Which solvable potential comes closest to a hollow Gaussian well?

In the continuum in three dimensions, H = −∇² + V(r) (ħ = 1, mass ½), with V(r) = −20r²e^(−r²). With n radial nodes, bound the levels (n = 0, ℓ = 0) and (n = 0, ℓ = 1) by pointwise comparison with solvable potentials. Errors, in brackets, are relative to the binding energy.

Bounds are rounded outwards (lower ones down, upper ones up). Errors and the gap come from the printed numbers.

Let U be V plus the centrifugal term. If U − W ≥ c everywhere, min–max puts each level above c plus W's level, and U − W ≤ c puts it below. Each c is proved in interval arithmetic, for rounded parameters. Only some of the forms tried are listed. On each side the last is the best, leaving aside any that barely improves on a simpler one. Errors are measured from the middle of the node count's interval.

For n = 0, ℓ = 0, U = −20r²e^(−r²), and a validated node count gives −3.981 < E < −3.980.
- The Coulomb form, W = s(s − 1)/r² − b/r, has the level −b²/(2n + 2s)². With s = 1 and b = 1.91: W = −1.91/r and U − W ≥ −5.504, tightest at r ≈ 1.1. Adding −(1.91/2)² ≈ −0.912 gives E ≥ −6.42 (61%).
- The Morse form, W = α²b²(e^(−2α(r − s)) − 2e^(−α(r − s))), has the level −α²(b − n − ½)² if b > n + ½, on the whole line, which only lowers it. With α = 0.86, s = 0.807 and b = 3.2: W = 7.573504[e^(−1.72(r − 0.807)) − 2e^(−0.86(r − 0.807))] and U − W ≥ −0.027, tightest at r ≈ 0, 1.1 and ∞. Adding −(0.86·2.7)² ≈ −5.392 gives E ≥ −5.42 (36%).
- From below, the search found no gain from moving s away from 1 in the Coulomb form.
- Kratzer, with s = 4.93 and b = 40.7: W = 19.3749/r² − 40.7/r and U − W ≤ 14.106, tightest at r ≈ 0.90 and 1.9. Adding −(40.7/9.86)² ≈ −17.039 gives E ≤ −2.93 (26%).
- The pseudoharmonic form, W = s(s − 1)/r² + b²r², has the level b(4n + 2s + 1). With s = 2.18 and b = 1.74: W = 2.5724/r² + 3.0276r² and U − W ≤ −12.685, tightest at r ≈ 0.76 and 1.5. Adding 1.74·5.36 ≈ 9.326 gives E ≤ −3.35 (16%).
The gap is 52%. This is how far the two best curves lie from U:
r | 0.39 | 0.73 | 1.1 | 1.6 | 2.1
probability inside r | 2% | 15% | 47% | 86% | 98%
Morse, below | 3.58 | 1.31 | 0.01 | 1.79 | 3.12
pseudoharmonic, above | 7.30 | 0.01 | 0.32 | 0.03 | 2.32

For n = 0, ℓ = 1, U = −20r²e^(−r²) + 2/r², and a validated node count gives −2.051 < E < −2.050.
- Morse, with α = 1.6, s = 1 and b = 1.52: W = 5.914624[e^(−3.2(r − 1)) − 2e^(−1.6(r − 1))] and U − W ≥ −0.003, tightest at r ≈ 1.3 and ∞. Adding −(1.6·1.02)² ≈ −2.663 gives E ≥ −2.67 (30%).
- Kratzer, with s = 5.43 and b = 45.1: W = 24.0549/r² − 45.1/r and U − W ≤ 15.716, tightest at r ≈ 0.95 and 1.8. Adding −(45.1/10.86)² ≈ −17.246 gives E ≤ −1.53 (25%).
- Pseudoharmonic, with s = 2.72 and b = 1.76: W = 4.6784/r² + 3.0976r² and U − W ≤ −12.9, tightest at r ≈ 0.77 and 1.5. Adding 1.76·6.44 ≈ 11.334 gives E ≤ −1.56 (24%).
- The Pöschl–Teller form, W = α²s(s − 1)/sinh²(αr) − α²b(b + 1) sech²(αr), has the level −α²(b − s − 2n)² if b > s + 2n. With α = 0.59, s = 3.18 and b = 7.81: W = 2.41316844/sinh²(0.59r) − 23.95140341 sech²(0.59r) and U − W ≤ 5.76, tightest at r ≈ 0.90 and 1.7. Adding −(0.59·4.63)² ≈ −7.462 gives E ≤ −1.70 (17%).

By these comparisons, the step from (n = 0, ℓ = 0) up to (n = 0, ℓ = 1) is between 0.6 and 3.8.